Bounding an observable with 2-RDM conditions: 6 electrons in 5 orbitals of the molecule CC1=C(F)N1 with its N–H9 bond stretched to 1.80 Å

The molecule C₃H₄FN (SMILES CC1=C(F)N1, with its heavy atoms numbered from the left), with its N–H9 bond stretched from 1.03 to 1.80 Å. Bond lengths in Å: C2–N 1.54. We keep 6 electrons in 5 atom-centred combinations of RHF/6-31G orbitals, and freeze the other 32. They are 1 = p(N→H9), 2 = s(H9), 3 = sp(C2→N), 4 = sp(N→C2), 5 = sp(N).

H = Σ h_pq E_pq + ½ Σ (pq|rs)(E_pq E_rs − δ_qr E_ps), where E_pq = a_p†a_q + b_p†b_q, and a and b annihilate up and down electrons. Our bounds are for this finite model, defined by these rounded integrals, with h_pq = h_qp, (pq|rs) = (qp|rs) = (rs|pq) and all others zero. Repulsion integrals under 4 were replaced by their mean field. All energies are in millihartree.
h11 = −2970, h22 = −1827, h33 = −2108, h44 = −3167, h55 = −3257, h12 = −65, h13 = −14, h14 = −22, h15 = −113, h23 = −10, h24 = 2, h25 = −56, h34 = −324, h35 = −124, h45 = −200
(11|11) = 708, (11|22) = 316, (11|33) = 368, (11|44) = 662, (11|55) = 642, (22|22) = 630, (22|33) = 211, (22|44) = 278, (22|55) = 276, (33|33) = 757, (33|44) = 445, (33|55) = 332, (44|44) = 817, (44|55) = 651, (55|55) = 775
(12|12) = 7, (14|14) = 50, (15|15) = 99, (34|34) = 11, (35|35) = 7, (45|45) = 83
(11|12) = −16, (11|13) = 9, (11|14) = 8, (11|15) = 35, (11|25) = 4, (11|34) = −14, (11|35) = 15, (11|45) = 17, (22|12) = 4, (22|13) = 6, (22|14) = 11, (22|15) = 43, (22|25) = −8, (22|35) = 6, (33|12) = −11, (33|13) = −9, (33|15) = −12, (33|23) = −9, (33|25) = 5, (33|34) = 9, (33|35) = −34, (33|45) = 47, (44|12) = −21, (44|13) = 6, (44|14) = 5, (44|25) = 4, (44|34) = −5, (44|35) = 11, (44|45) = 64, (55|12) = −18, (55|13) = 11, (55|14) = −22, (55|15) = −16, (55|34) = −18, (55|35) = 31, (55|45) = −16
(12|15) = 7, (14|15) = 27, (14|45) = 7, (15|25) = −5, (15|35) = 4, (15|45) = −13, (34|45) = 10, (35|45) = −8

We want two-sided bounds on A = E42, the bond order between s(H9) and sp(N→C2), in the lowest singlet. Which conditions matter for it? The variational 2-RDM (two-electron reduced density matrix) lower bound, or bootstrap, is a semidefinite program. Its unknowns are the one- and two-body moments (expectation values), and it minimizes ⟨H⟩ under conditions that the true state meets. The moments that it finds, the minimizer, need not be those of any state. They can be taken real, and averaged over spin rotations. We start with the sum rules ⟨N⟩ = 6, ⟨E_pq N⟩ = 6⟨E_pq⟩ and ⟨S²⟩ = 0, and with ⟨O†O⟩ ≥ 0 for every O that removes two electrons (the P condition), adds two (Q) or moves one (G). To bound A, we minimize ⟨A⟩ or ⟨−A⟩ instead, with the ceiling ⟨H⟩ ≤ −10670.53, which is just above the energy of the trial state. At each step we try further conditions, going on to larger ones, up to a limit, if none gains much. We shortlist them by their results, and from that list keep the cheapest that narrows the range at least nine tenths as much as the best. Tables also give the gain in the energy bound.

For orbital 1, say, α1 = a1†a1, β1 = b1†b1, α1′ = 1 − α1, n1 = E11, q1 = n1 − 1, S1 is its spin, and s1 projects on single occupation. A configuration lists the number of electrons in each orbital. We compare with a trial state, here the lowest singlet eigenvector, at −10670.533. Its main configurations, with their weights rounded down, are 11112 46.0%, 11022 20.2%, 11202 10.0%, 02112 6.7%, 20112 6.4%, 02022 4.2%. Numbers are computed in floating point unless they are called proved. Proved bounds are rounded outwards. Unproved energies and gains can be off by 1 in their last digit, as we round them so that they add up. Working uses the printed numbers, an expectation value given without working uses the unrounded moments, and a 0 may be a small number rounded.

The trial state has ⟨A⟩ = 0.0240. Adding λA to H, made Hermitian, would change its energy by λ⟨A⟩ − ½χλ² to second order, with χ = 0.895 per hartree. So actual states with a small extra energy g can shift ⟨A⟩ by about √(2χg). P, Q and G bound the energy by −10673.146, which is g = 2.616 below the ceiling, and that suggests a range of ±0.0684. Diagonalizing H + λA for all λ shows that actual singlet states within that g shift it by −0.0685 and +0.0684 at most.

Step 1. The range is −0.0459 to 0.0922, a width of 0.1381. We always look at the end that is further from the trial state's value. Here that is the lower end, the minimizer of ⟨A⟩. We show a few of the moments, rounded, in units of 10⁻⁴. We mostly pick ones that differ a lot from the trial state's, or that A or a test below depends on.
moment | meaning | trial state | minimizer
q2q3 | excess electrons in s(H9) times excess electrons in sp(C2→N) | −286 | −343
S1·S3 | spin correlation of p(N→H9) and sp(C2→N) | −211 | −365
S2·S3 | spin correlation of s(H9) and sp(C2→N) | 184 | 340
E25 | an electron from sp(N) to s(H9) | −54 | 75
E31 | an electron from p(N→H9) to sp(C2→N) | −407 | 194
E42 | an electron from s(H9) to sp(N→C2) | 240 | −459
E45 | an electron from sp(N) to sp(N→C2) | 149 | 194
Against the trial state, the minimizer changes the terms of H that move no electrons by −3.60. Among the others, it saves most on moving an electron from sp(N) to s(H9) (−1.44), then an electron from sp(N) to sp(N→C2) (−1.10), then a pair from sp(N) to sp(N→C2) (−0.56).

In the first two steps we search separately for broken equations ⟨[H, E_pq]⟩ = 0, and may reserve a numbered test for one of them, even if other kinds of test promise more. To find the other numbered tests, we scan thousands of simple inequalities at the minimizer, and pick a few that it breaks, favouring short ones with a large estimated gain.

(1) An eigenstate's energy doesn't change to first order when sp(C2→N) is rotated into s(H9), so ⟨[H, E23]⟩ = 0. We write out the commutator's largest terms, with the moments as plain numbers, and add the others last.
⟨[H, E23]⟩ = ⟨357 E42 + 376 E32 − 10 E21 − 546 E32n3 + 9 s3 + 15 E31E23 − 4.5 + …⟩ = 357(−0.0459) + 376(−0.0272) − 10(0.8207) − 546(−0.0135) + 9(0.6034) + 15(−0.3492) − 4.5 + (−4.41) ≈ −36.17, which is impossible.

Erdahl's T1 condition is ⟨O†O + OO†⟩ ≥ 0 for any sum O of products of three annihilators. The three-body terms cancel.
(2) This tests the amplitude for moving two electrons from p(N→H9) and sp(C2→N) to s(H9) and sp(N→C2) with the T1 operators u = b2a3a4, v = a2b3a4 and w = a1a3b3, writing (u,v) for ⟨u†v + vu†⟩.
(u,u) = ⟨β2α3α4 + β2′α3′α4′⟩ = ⟨¼ + ¼ q2q3 + ¼ q2q4 + ¼ q3q4 − ⅓ S2·S3 − ⅓ S2·S4 + ⅓ S3·S4⟩ = 2500 + ¼(−343) + ¼(325) + ¼(−3944) − ⅓(340) − ⅓(−362) + ⅓(−4491) ≈ 19.8
(v,v) = ⟨α2β3α4 + α2′β3′α4′⟩ = ⟨¼ + ¼ q2q3 + ¼ q2q4 + ¼ q3q4 − ⅓ S2·S3 + ⅓ S2·S4 − ⅓ S3·S4⟩ = 2500 + ¼(−343) + ¼(325) + ¼(−3944) − ⅓(340) + ⅓(−362) − ⅓(−4491) = 2772.5
(w,w) = ⟨α1α3β3 + α1′α3′β3′⟩ = ⟨½ − ½ s3 + ½ q1q3⟩ = 5000 − ½(6034) + ½(325) = 2145.5
(u,v) = ⟨−a2†b3†b2a3⟩ = ⟨⅔ S2·S3⟩ = ⅔(340) ≈ 227
(u,w) = ⟨−a4†b2†b3a1⟩ = ⟨−⅙ E21E43 − ⅓ E41E23⟩ = −⅙(8692) − ⅓(−4028) = −106
(v,w) = ⟨−a2†a4†a3a1⟩ = ⟨−⅙ E21E43 + ⅙ E41E23⟩ = −⅙(8692) + ⅙(−4028) = −2120
For O = 19u − 3v − 2w, (O,O) = 361(19.8) + 9(2772.5) + 4(2145.5) − 114(227) − 76(−106) + 12(−2120) ≈ −2580, which is impossible. The trial state gives 9781.

T2 is like T1, but for products of a creator followed by two annihilators. Three sets in braces give the orbitals for each of O's three factors. Doublet or quartet limits O to that spin. The Brillouin conditions are ⟨[H, E_pq]⟩ = 0, which holds in any eigenstate. The stability condition is ⟨[O†, [H, O]]⟩ ≥ 0 for every combination O of the E_pq, which keeps N and S and so can't lower the energy.
A condition's cost is its number of Lagrange multipliers: one for an equation or inequality, and r(r + 1)/2 for each spin block with r rows, which makes 1000 for P, Q and G.
To search for good orbitals for a type of condition, we estimate the gains of many choices for the end that we look at, solve with up to three of the most promising, and list the best for that end. Other candidates may just take the orbitals of a numbered test. In all we solve with 13 conditions, and list 9.
condition | cost | energy gain | least ⟨A⟩ | greatest ⟨A⟩ | width
(2) alone | 1 | 0.000 | −0.0454 | 0.0922 | 0.1376
(1) alone | 1 | 0.000 | −0.0055 | 0.0518 | 0.0573
Brillouin conditions | 10 | 0.000 | 0.0042 | 0.0417 | 0.0375
quartet T2 on {1,2,4}†{2,4}{3,4} | 45 | 0.456 | −0.0372 | 0.0880 | 0.1252
T2 on {2,3,4}†{2}{1,2} | 51 | 0.098 | −0.0429 | 0.0922 | 0.1351
quartet T1 | 55 | 0.000 | −0.0459 | 0.0922 | 0.1381
(2) for every choice of orbitals | 120 | 0.133 | −0.0454 | 0.0922 | 0.1376
T1 on {2,4}{1,2,3}{1,3,4} | 181 | 0.442 | −0.0394 | 0.0864 | 0.1258
stability condition | 325 | 0.000 | −0.0459 | 0.0922 | 0.1381
The Brillouin conditions close 0% of the energy gap, but 73% of the range. We keep the Brillouin conditions.

Step 2. We look at the lower end, the minimizer of ⟨A⟩.
moment | meaning | trial state | minimizer
S1·S4 | spin correlation of p(N→H9) and sp(N→C2) | 196 | 370
S2·S3 | spin correlation of s(H9) and sp(C2→N) | 184 | 362
S2·S4 | spin correlation of s(H9) and sp(N→C2) | −215 | −408
E15 | an electron from sp(N) to p(N→H9) | 487 | 552
E42 | an electron from s(H9) to sp(N→C2) | 240 | 42

(3) This tests the amplitude for moving two electrons from p(N→H9) and sp(C2→N) to s(H9) and sp(N→C2) with the T2 operators u = E32a2, v = E41a2 and w = E42a2.
(u,u) = ⟨½ − ½ s2 − ½ q2q3⟩ = 1262
(v,v) = ⟨½ + ½ q1q2 − ½ q1q4 − ½ q2q4 − 2 S1·S4⟩ = 3182
(w,w) = ⟨½ − ½ s2 − ½ q2q4⟩ = 936
(u,v) = ⟨½ E41E23⟩ = −1979
(u,w) = ⟨−½ E43q2⟩ = −63
(v,w) = ⟨½ E21n2 + ½ E41E24⟩ = −235
For O = 14u + 9v + 3w, (O,O) = 196(1262) + 81(3182) + 9(936) + 252(−1979) + 84(−63) + 54(−235) = −3172, which is impossible. The trial state gives 12481.

(4) This tests the amplitude for moving two electrons from p(N→H9) and sp(C2→N) to s(H9) and sp(N→C2) with the T1 operators u = b1a3a4, v = a1a3b4 and w = a2a4b4.
(u,u) = ⟨β1α3α4 + β1′α3′α4′⟩ = ⟨¼ + ¼ q1q3 + ¼ q1q4 + ¼ q3q4 − ⅓ S1·S3 − ⅓ S1·S4 + ⅓ S3·S4⟩ = 27
(v,v) = ⟨α1α3β4 + α1′α3′β4′⟩ = ⟨¼ + ¼ q1q3 + ¼ q1q4 + ¼ q3q4 + ⅓ S1·S3 − ⅓ S1·S4 − ⅓ S3·S4⟩ = 2787
(w,w) = ⟨α2α4β4 + α2′α4′β4′⟩ = ⟨½ − ½ s4 + ½ q2q4⟩ = 2119
(u,v) = ⟨−a1†b4†b1a4⟩ = ⟨⅔ S1·S4⟩ = 247
(u,w) = ⟨a2†b4†b1a3⟩ = ⟨⅙ E21E43 + ⅓ E41E23⟩ = 112
(v,w) = ⟨a2†a4†a3a1⟩ = ⟨⅙ E21E43 − ⅙ E41E23⟩ = 2091
For O = 17u − 3v + 2w, (O,O) = 289(27) + 9(2787) + 4(2119) − 102(247) + 68(112) − 12(2091) = −1308, which is impossible. The trial state gives 5151.

T2′ extends T2 by letting each of its two squares add its own single annihilators, on any of the same orbitals, to O. Braces limit O to some orbitals. We can ask that a few orbitals have a positive reduced density matrix, with only the electron numbers and spins that the other orbitals can complete. Its higher moments are new unknowns, shared with any other condition on those orbitals.
We solve with 16 conditions, and list 9.
condition | cost | energy gain | least ⟨A⟩ | greatest ⟨A⟩ | width
T2 on {3,4}†{2}{1,2} | 24 | 0.102 | 0.0044 | 0.0417 | 0.0373
(3) for every choice of orbitals | 120 | 0.045 | 0.0043 | 0.0417 | 0.0374
(4) for every choice of orbitals | 120 | 0.124 | 0.0042 | 0.0417 | 0.0375
T1 on {1,2,3,4} | 220 | 0.472 | 0.0060 | 0.0405 | 0.0345
T2′ on {1,2}†{1,3}{3,4} | 274 | 0.471 | 0.0058 | 0.0412 | 0.0354
T2 on {1,2,4}†{2,4}{3,4} | 276 | 0.583 | 0.0064 | 0.0407 | 0.0343
T1 on {2,3}{1,2,3}{2,3,4,5} | 281 | 0.541 | 0.0067 | 0.0407 | 0.0340
quartet T2 on {2,3,4,5}†{1,3,4}{2,3,4} | 300 | 1.030 | 0.0083 | 0.0388 | 0.0305
density matrix of {1,2,4,5} | 475 | 2.214 | 0.0154 | 0.0321 | 0.0167
We keep the density matrix of {1,2,4,5}.

Step 3. We look at the lower end, the minimizer of ⟨A⟩.
moment | meaning | trial state | minimizer
S2·S3 | spin correlation of s(H9) and sp(C2→N) | 184 | 212
S2·S4 | spin correlation of s(H9) and sp(N→C2) | −215 | −247
E15 | an electron from sp(N) to p(N→H9) | 487 | 506
E42 | an electron from s(H9) to sp(N→C2) | 240 | 154
E45 | an electron from sp(N) to sp(N→C2) | 149 | 165

We solve with 16 conditions, and list 6.
condition | cost | energy gain | least ⟨A⟩ | greatest ⟨A⟩ | width
T1 on {2,3}{2,3}{1,3,4,5} | 111 | 0.001 | 0.0159 | 0.0320 | 0.0161
T1 on {1,2,3,4} | 220 | 0.015 | 0.0160 | 0.0314 | 0.0154
T2 on {2,3}†{1,4}{1,2,3} | 308 | 0.001 | 0.0158 | 0.0321 | 0.0163
T2′ on {2,3,4} | 606 | 0.000 | 0.0155 | 0.0321 | 0.0166
all of T1 | 875 | 0.156 | 0.0184 | 0.0297 | 0.0113
T2 on {3,4}†{1,2,4}{1,2,3,5} | 991 | 0.030 | 0.0164 | 0.0315 | 0.0151
We keep all of T1.

For comparison, we add whole conditions to P, Q and G in place of ours.
condition | cost | energy gap | width | width with the Brillouin conditions too
all of T1 | 875 | 0.832 | 0.0774 | 0.0210
all of T2′ | 10455 | 0.042 | 0.0179 | 0.0047

For the conditions that we kept, the Lagrange multipliers write A and −A as constants plus terms with nonnegative expectation values (sum-of-squares certificates, too long to print). Rounding them and the trial state, checking in exact arithmetic and rounding the result outwards proves 0.0184 ≤ ⟨A⟩ ≤ 0.0297.